Rydberg blockade on a 15-site fragment of the body-centred cubic lattice, at detuning Δ = −1

Among 15 atoms, the blockaded pairs are 1–3, 1–4, 2–3, 2–4, 3–6, 3–7, 3–9, 4–7, 4–8, 4–9, 5–10, 5–11, 6–10, 6–12, 7–10, 7–11, 7–12, 7–13, 8–11, 8–13, 9–12, 9–13, 10–14, 10–15, 11–14, 11–15, 12–15, 13–15. No such pair may be doubly excited. In units of half the Rabi frequency, H = −Σ σˣᵢ − Δk on the allowed configurations, where k counts excited atoms and Δ = −1. Bound the lowest energy E₀.

Bounds, including those on Hψ/ψ, ⟨k⟩ and the cliques' levels, are rounded outwards (lower ones down, upper ones up). Widths come from the printed bounds.

Keeping the blockade only inside the cliques {1}, {2,4}, {3,7}, {5}, {6,10}, {8,13}, {9,12}, {11,14}, {15} enlarges the space, which can only lower the energy. Each clique is then a superatom whose drive grows as √size, with lowest level −(−1 + √(1 + 4×2))/2 = −1 and −(−1 + √(1 + 4×1))/2 > −0.619, so E₀ ≥ −6×1 − 3×0.619 = −7.857.

Off-diagonal elements are ≤ 0, so E₀ ≥ min Hψ/ψ for any ψ > 0 (Barta). The N(k) configurations with k excitations leave at most F(k) atoms free to be excited. Take ψ = 0.53ᵏ. Then Hψ/ψ (last column) is lowest for an excited set that leaves the most free:
k | N | such a set | its free atoms | F | −k/0.53 + k − 0.53F ≥
0 | 1 | {} | {1…15} | 15 | −7.95
1 | 15 | {1} | {2,5…15} | 12 | −7.25
2 | 77 | {1,2} | {5…15} | 11 | −7.61
3 | 180 | {1,2,5} | {6,7,8,9,12,13,14,15} | 8 | −6.91
4 | 223 | {1,2,5,14} | {6,7,8,9,12,13,15} | 7 | −7.26
5 | 168 | {1,2,5,6,14} | {7,8,9,13,15} | 5 | −7.09
6 | 90 | {1,2,5,6,7,8} | {9,14,15} | 3 | −6.92
7 | 36 | {1,2,5…9} | {14,15} | 2 | −7.27
8 | 9 | {1,2,5…9,14} | {15} | 1 | −7.63
9 | 1 | {1,2,5…9,14,15} | {} | 0 | −7.99
So this ψ gives E₀ ≥ −7.99. From above, ψ = 0.45ᵏ weights the rows by N×0.2025ᵏ, mostly k = 0 (11.0%), k = 1 (33.3%), k = 2 (34.6%), k = 3 (16.4%) and k = 4 (4.1%). The unrounded weights give ⟨k⟩ ≥ 1.71586, so E₀ ≤ −(−1 + 2/0.45)⟨k⟩ ≤ −5.91.

Now let ψ be any function of k. Barta gives E₀ ≥ −7.28 if every ratio r(k) = ψ(k+1)/ψ(k) has F(k)r(k) ≤ 7.28 + k − k/r(k−1). Rounding each down:
  r(0) = 7.28/15 → 0.485
  r(1) = (7.28 + 1 − 1/0.485)/12 → 0.518
  r(2) = (7.28 + 2 − 2/0.518)/11 → 0.492
  r(3) = (7.28 + 3 − 3/0.492)/8 → 0.522
  r(4) = (7.28 + 4 − 4/0.522)/7 → 0.516
  r(5) = (7.28 + 5 − 5/0.516)/5 → 0.518
  r(6) = (7.28 + 6 − 6/0.518)/3 → 0.565
  r(7) = (7.28 + 7 − 7/0.565)/2 → 0.945
  r(8) = (7.28 + 8 − 8/0.945)/1 → 6.814
and finally 7.28 + 9 − 9/6.814 ≈ 15 ≥ 0. This is a tridiagonal eigenproblem with squared off-diagonals (k+1)F(k) = 15, 24, 33, 32, 35, 30, 21, 16, 9. Rayleigh's upper bound replaces F(k) by its mean (k+1)N(k+1)/N(k), giving 15, 2²×77/15 ≈ 20.5, 3²×180/77 ≈ 21.0, 4²×223/180 ≈ 19.8, 5²×168/223 ≈ 18.8, 6²×90/168 ≈ 19.3, 7²×36/90 ≈ 19.6, 8²×9/36 ≈ 16.0, 9²×1/9 ≈ 9.00.

Or each excited atom brings its own factor:
atoms | neighbours | factor | true occupation ≈
1, 2, 5, 14 | 1: {3,4} | 0.54 | 0.22
6, 8 | 6: {3,10,12} | 0.54 | 0.18
9, 15 | 9: {3,4,12,13} | 0.54 | 0.16
12, 13 | 12: {6,7,9,15} | 0.44 | 0.06
3, 4, 10, 11 | 3: {1,2,6,7,9} | 0.44 | 0.04
7 | 7: {3,4,10,11,12,13} | 0.54 | 0.13
Of the 800 configurations, none is worse than the first of these three:
  {1,2,5…9,14,15} excited, none free: 9 − 9/0.54 ≥ −7.667
  {3,4,10,11,12,13} excited, none free: 6 − 6/0.44 ≥ −7.637
  none excited, all free: −9×0.54 − 6×0.44 ≥ −7.500
So E₀ ≥ −7.667, against −7.99 with one factor.

Barta's and Rayleigh's bounds, each optimized separately, with parameters counted after symmetry and widths relative to the 6.0996 that driving provably gains:
  ψ(k), from the two tridiagonal eigenvalues (9 parameters): [−7.2737, −5.9365], 22%
  a factor per excited atom (6 parameters): [−7.5508, −6.0721], 24%
  × a function of k (14 parameters): [−6.7677, −6.0813], 11%
  × a factor per free atom (20 parameters): [−6.2143, −6.0981], 1.9%
  × second-neighbour pair factors (33 parameters, 0.2 s): [−6.1497, −6.0987], 0.84%
  eigenvector (all 800 configurations): [−6.0997, −6.0996]

Eigenvectors also give E₀ ≥ −5.6514 at Δ = −1.25 and −6.6339 at −0.75. By concavity in Δ, the ground state's ⟨k⟩ lies between 4(6.0996 − 5.6514) = 1.7928 and 4(6.6339 − 6.0996) = 2.1372.